Bose–Hubbard model on the breathing pyrochlore lattice at filling 3/4

Each site of the infinite breathing pyrochlore lattice (up and down tetrahedra share corners) holds any number of bosons, n = b†b. A site has 3 up bonds and 3 down bonds.
H = −Σ_up K_ij − 2 Σ_down K_ij + Σ u_i, with K_ij = b_i†b_j + h.c. and u = 30n(n − 1).
Bound e, the lowest energy per site at mean density ⟨n⟩ = 3/4.

Bounds and percentage ranges are rounded outwards (lower ends down, upper ends up). Gaps and other percentages come from the printed numbers.

Anderson's bound writes H as a sum of overlapping cluster Hamiltonians h, each at least its lowest level. A chemical potential handles the density: replacing u by v = u − 4n shifts e by −3. Each h conserves N = Σ n, so small N can be diagonalized (levels at or near the minimum are rounded down, to certified floors). For the tail of large N, h is bounded by a sum of one-site floors, since ±K_ij ≤ n_i + n_j.
An up bond has h = −K₁₂ + (1/9)(v₁ + v₂). On |1, 1⟩, |2, 0⟩ (symmetrized) it is [−8/9, −2; −2, 52/9]. For N = 0…2 the lowest levels are 0, −1.4445, −1.443. For whole n the floor is (10/3)n² − (43/9)n ≥ 5n − 58/9 on each end, so h ≥ 5N − 116/9, which is at least 2.1111 from N = 3 on.
A down bond has 2 times the h of an up bond.
So e ≥ 3 + 3/2 × (−1.4445) + 3/2 × (−2.889) ≥ −3.501.

For the star of bonds around a site, let h be 0.51u − 2.2n at the centre, plus the mean of 0.15u − 0.68n − 1.5K over its 3 up neighbours, plus the mean of 0.34u − 1.29n − 3K over its 3 down neighbours. For N = 0…10 the lowest levels are 0, −3.433, −4.538, −5.236, −5.675, −5.9079, −5.9072, −5.452, −2.985, −0.25, 2.764. For whole n the floor is 15.3n² − 22n ≥ 5n − 11.7 on the centre, 1.5n² − (167/75)n ≥ 5n − 634/75 on each of 3 tips and 3.4n² − 4.83n ≥ 5n − 6.43 on each of 3 tips, so h ≥ 5N − 56.35, which is at least −1.35 from N = 11 on. The stars add up to H with u replaced by u − 4.17n, so e ≥ 3.1275 − 5.9079 ≥ −2.781.

Trial states bound e from above. The best Gutzwiller product of one-site states that was found has probabilities P(0), P(1), … ≈ 0.261, 0.728, 0.011, <0.001, … with |⟨b⟩| = 0.56. From its unrounded amplitudes, on-site energy 0.649 and hopping −2.841 give e ≤ −2.192. Products of clusters of 2 sites, holding 1/3 of the down bonds, give −2.244. Those of 3 sites, holding 1/6 of the up bonds and 1/2 of the down bonds, give −2.288. Those of 4 sites, holding all the down bonds, give −2.406.

In the table, a cluster's bonds first have equal weights within a class, each with its share of its ends. Then each u, n and bond gets its own weight. The chemical potential is optimized for every entry. Sectors up to the listed N are certified one by one, on symmetric states, which hold the lowest level by Perron–Frobenius. A double star is a bond and every bond that touches it. A star's rim is the bonds among its tips. A 4-clique is four mutually bonded sites. Gaps from the reweighted bounds to −2.406 are relative to T = 3.10, the size of the hopping energy in the cluster product.
clusters | sites | N ≤ | states in the largest sector | e ≥ (equal) | e ≥ (reweighted) | gap | seconds
bonds | 2, 2 | 24 | 13 | −3.497 | −3.497 | 35% | 0.2
triangles | 3, 3 | 6 | 7 | −3.219 | −3.219 | 26% | 0.07
4-cliques | 4, 4 | 7 | 11 | −3.148 | −3.148 | 24% | 0.09
stars | 7 | 11 | 980 | −2.783 | −2.781 | 12% | 0.4
stars with their rims | 7 | 11 | 980 | −2.827 | −2.748 | 11% | 0.5
double stars | 10, 10 | 18 | 106029 | −2.710 | −2.678 | 8.8% | 120

Once averaged over the lattice's symmetries, a state has the same ⟨n⟩, ⟨u⟩ and ⟨K⟩ throughout each class, and reweighting exploits that. The optimum of the equally weighted double stars has these uncertified averages:
part | averages | its best share of the class's u or K
α: 2 sites of degree 6 | ⟨n⟩ = 0.73, ⟨u⟩ = 0.70 | 0.01
β: 2 sites of degree 2 | ⟨n⟩ = 0.76, ⟨u⟩ = 0.67 | <0.01
γ: 6 sites of degree 1 | ⟨n⟩ = 0.76, ⟨u⟩ = 0.78 | 0.01
1 up bond α–α | ⟨K⟩ = 0.59 | 0.01
4 up bonds α–β | ⟨K⟩ = 0.70 | 0.01
6 down bonds α–γ | ⟨K⟩ = 0.81 | 0.02
δ: 2 sites of degree 6 | ⟨n⟩ = 0.73, ⟨u⟩ = 0.71 | 0.60
ε: 6 sites of degree 1 | ⟨n⟩ = 0.84, ⟨u⟩ = 0.77 | 0.14
ζ: 2 sites of degree 2 | ⟨n⟩ = 0.75, ⟨u⟩ = 0.80 | 0.24
6 up bonds δ–ε | ⟨K⟩ = 0.70 | 0.98
1 down bond δ–δ | ⟨K⟩ = 0.75 | 0.29
4 down bonds δ–ζ | ⟨K⟩ = 0.80 | 0.69
After reweighting, ⟨u⟩ = 0.63 to 0.74 on sites, ⟨K⟩ = 0.71 on up bonds and ⟨K⟩ = 0.79 on down bonds. Leaving the weights of n, of u or of the bonds unoptimized gives −2.699, −2.691 or −2.703. With all weights free, also making equivalent sites agree on every P(n) up to n = 4 adds nothing visible. Thus −2.678 ≤ e ≤ −2.406, and the Gutzwiller bound is too high by 6.9% to 16% of T.

With the hopping scaled by s, using reweighted stars with their rims:
s | e ≥ | Gutzwiller e ≤ | its largest |⟨b⟩|
1/4 | −0.541 | −0.447 | 0.46
1/2 | −1.181 | −0.952 | 0.49
3/4 | −1.917 | −1.529 | 0.52
5/4 | −3.671 | −2.954 | 0.60
3/2 | −4.682 | −3.822 | 0.64
2 | −6.946 | −5.865 | 0.70
As e is concave in s, the true hopping energy at s = 1 is at least (−6.946 + 2.406)/1 = −4.54 and at most (−2.406 + 0.541)/0.75 < −2.486.